Envelope bounds from Coulomb and oscillator tangents

(a) A particle in four dimensions has H = −∇² + V with V = r^(3/2)/2 + (1/2) ln r (ħ²/2m = 1). E(n, ℓ) is the level with n radial nodes and angular momentum ℓ. Enclose E(0, 2), E(0, 4) and E(1, 2).
(b) As in (a), with V = 2r^(3/2) + (1/2) ln r.
(c) As in (a), with V = 4r^(3/2) + (1/2) ln r.

Bounds are rounded outwards (lower ones down, upper ones up). Percentage gaps come from the rounded numbers as printed.

(a) Here V′ = 3√r/4 + 1/(2r), and
  (r²V′)′ = 1/2 + 15r^(3/2)/8 ≥ 0
  (V′/r)′ = −1/r³ − 3/(8r^(3/2)) ≤ 0
So V is convex in −1/r and concave in r². It lies above each tangent A − Z/r, with levels A − Z²/(2n + 2ℓ + 3)², and below each tangent B + ω²r², with levels B + ω(4n + 2ℓ + 4).

E(0, 2). The best Coulomb contact solves r³V′ = 49/2, near r = 2.60. At r = 64/25, Z = r²V′ = 28576/3125 and A = V + rV′ = 281/50 + ln(64/25)/2, so E ≥ 281/50 + ln(64/25)/2 − (28576/21875)² > 4.38. For the oscillator r³V′ = 32 near 2.81. At r = 25/9, ω² = V′/(2r) = 1287/5000 and B = V − rV′/2 = 71/216 + ln(25/9)/2, so E ≤ 71/216 + ln(25/9)/2 + 8√(1287/5000) < 4.90.

E(0, 4). The best Coulomb contact solves r³V′ = 121/2, near r = 3.41. At r = 121/36, Z = r²V′ = 178475/10368 and A = V + rV′ = 7087/864 + ln(121/36)/2, so E ≥ 7087/864 + ln(121/36)/2 − (16225/10368)² > 6.35. For the oscillator r³V′ = 72 near 3.59. At r = 225/64, ω² = V′/(2r) = 11149/50625 and B = V − rV′/2 = 2351/4096 + ln(225/64)/2, so E ≤ 2351/4096 + ln(225/64)/2 + 12√(11149/50625) < 6.84.

E(1, 2). The best Coulomb contact solves r³V′ = 81/2, near r = 3.02. At r = 49/16, Z = r²V′ = 56693/4096 and A = V + rV′ = 1843/256 + ln(49/16)/2, so E ≥ 1843/256 + ln(49/16)/2 − (56693/36864)² > 5.39. For the oscillator r³V′ = 72 near 3.59. At r = 121/36, ω² = V′/(2r) = 13275/58564 and B = V − rV′/2 = 899/1728 + ln(121/36)/2, so E ≤ 899/1728 + ln(121/36)/2 + 12√(13275/58564) < 6.84.

The bounds, and their gap as a share of the state's kinetic energy, are
level | lower | upper | numerical (uncertified) | kinetic energy (uncertified) | gap
E(0, 2) | 4.38 | 4.90 | 4.808 | 2.00 | 26%
E(0, 4) | 6.35 | 6.84 | 6.757 | 2.77 | 18%
E(1, 2) | 5.39 | 6.84 | 6.616 | 2.73 | 53%

(b) Here V′ = 3√r + 1/(2r), and
  (r²V′)′ = 1/2 + 15r^(3/2)/2 ≥ 0
  (V′/r)′ = −1/r³ − 3/(2r^(3/2)) ≤ 0
So V is convex in −1/r and concave in r².

E(0, 2). The best Coulomb contact solves r³V′ = 49/2, near r = 1.79. At r = 16/9, Z = r²V′ = 1096/81 and A = V + rV′ = 667/54 + ln(16/9)/2, so E ≥ 667/54 + ln(16/9)/2 − (1096/567)² > 8.90. For the oscillator r³V′ = 32 near 1.93. At r = 49/25, ω² = V′/(2r) = 10915/9604 and B = V − rV′/2 = 561/500 + ln(49/25)/2, so E ≤ 561/500 + ln(49/25)/2 + 8√(10915/9604) < 9.99.

E(0, 4). The best Coulomb contact solves r³V′ = 121/2, near r = 2.33. At r = 9/4, Z = r²V′ = 765/32 and A = V + rV′ = 139/8 + ln(9/4)/2, so E ≥ 139/8 + ln(9/4)/2 − (765/352)² > 13.05. For the oscillator r³V′ = 72 near 2.45. At r = 64/25, ω² = V′/(2r) = 15985/16384 and B = V − rV′/2 = 899/500 + ln(64/25)/2, so E ≤ 899/500 + ln(64/25)/2 + 12√(15985/16384) < 14.13.

E(1, 2). The best Coulomb contact solves r³V′ = 81/2, near r = 2.07. At r = 49/25, Z = r²V′ = 106967/6250 and A = V + rV′ = 711/50 + ln(49/25)/2, so E ≥ 711/50 + ln(49/25)/2 − (106967/56250)² > 10.94. For the oscillator r³V′ = 72 near 2.45. At r = 9/4, ω² = V′/(2r) = 85/81 and B = V − rV′/2 = 23/16 + ln(9/4)/2, so E ≤ 23/16 + ln(9/4)/2 + 12√(85/81) < 14.14.

The bounds, and their gap as a share of the state's kinetic energy, are
level | lower | upper | numerical (uncertified) | kinetic energy (uncertified) | gap
E(0, 2) | 8.90 | 9.99 | 9.826 | 4.23 | 26%
E(0, 4) | 13.05 | 14.13 | 13.972 | 5.95 | 18%
E(1, 2) | 10.94 | 14.14 | 13.715 | 5.86 | 55%

(c) Here V′ = 6√r + 1/(2r), and
  (r²V′)′ = 1/2 + 15r^(3/2) ≥ 0
  (V′/r)′ = −1/r³ − 3/r^(3/2) ≤ 0
So V is convex in −1/r and concave in r².

E(0, 2). The best Coulomb contact solves r³V′ = 49/2, near r = 1.48. At r = 36/25, Z = r²V′ = 48906/3125 and A = V + rV′ = 889/50 + ln(36/25)/2, so E ≥ 889/50 + ln(36/25)/2 − (48906/21875)² > 12.96. For the oscillator r³V′ = 32 near 1.59. At r = 25/16, ω² = V′/(2r) = 1564/625 and B = V − rV′/2 = 109/64 + ln(25/16)/2, so E ≤ 109/64 + ln(25/16)/2 + 8√(1564/625) < 14.59.

E(0, 4). The best Coulomb contact solves r³V′ = 121/2, near r = 1.92. At r = 49/25, Z = r²V′ = 207809/6250 and A = V + rV′ = 1397/50 + ln(49/25)/2, so E ≥ 1397/50 + ln(49/25)/2 − (207809/68750)² > 19.13. For the oscillator r³V′ = 72 near 2.02. At r = 49/25, ω² = V′/(2r) = 21205/9604 and B = V − rV′/2 = 1247/500 + ln(49/25)/2, so E ≤ 1247/500 + ln(49/25)/2 + 12√(21205/9604) < 20.67.

E(1, 2). The best Coulomb contact solves r³V′ = 81/2, near r = 1.71. At r = 16/9, Z = r²V′ = 2120/81 and A = V + rV′ = 1307/54 + ln(16/9)/2, so E ≥ 1307/54 + ln(16/9)/2 − (2120/729)² > 16.03. For the oscillator r³V′ = 72 near 2.02. At r = 49/25, ω² = V′/(2r) = 21205/9604 and B = V − rV′/2 = 1247/500 + ln(49/25)/2, so E ≤ 1247/500 + ln(49/25)/2 + 12√(21205/9604) < 20.67.

The bounds, and their gap as a share of the state's kinetic energy, are
level | lower | upper | numerical (uncertified) | kinetic energy (uncertified) | gap
E(0, 2) | 12.96 | 14.59 | 14.357 | 6.21 | 26%
E(0, 4) | 19.13 | 20.67 | 20.454 | 8.77 | 18%
E(1, 2) | 16.03 | 20.67 | 20.096 | 8.63 | 54%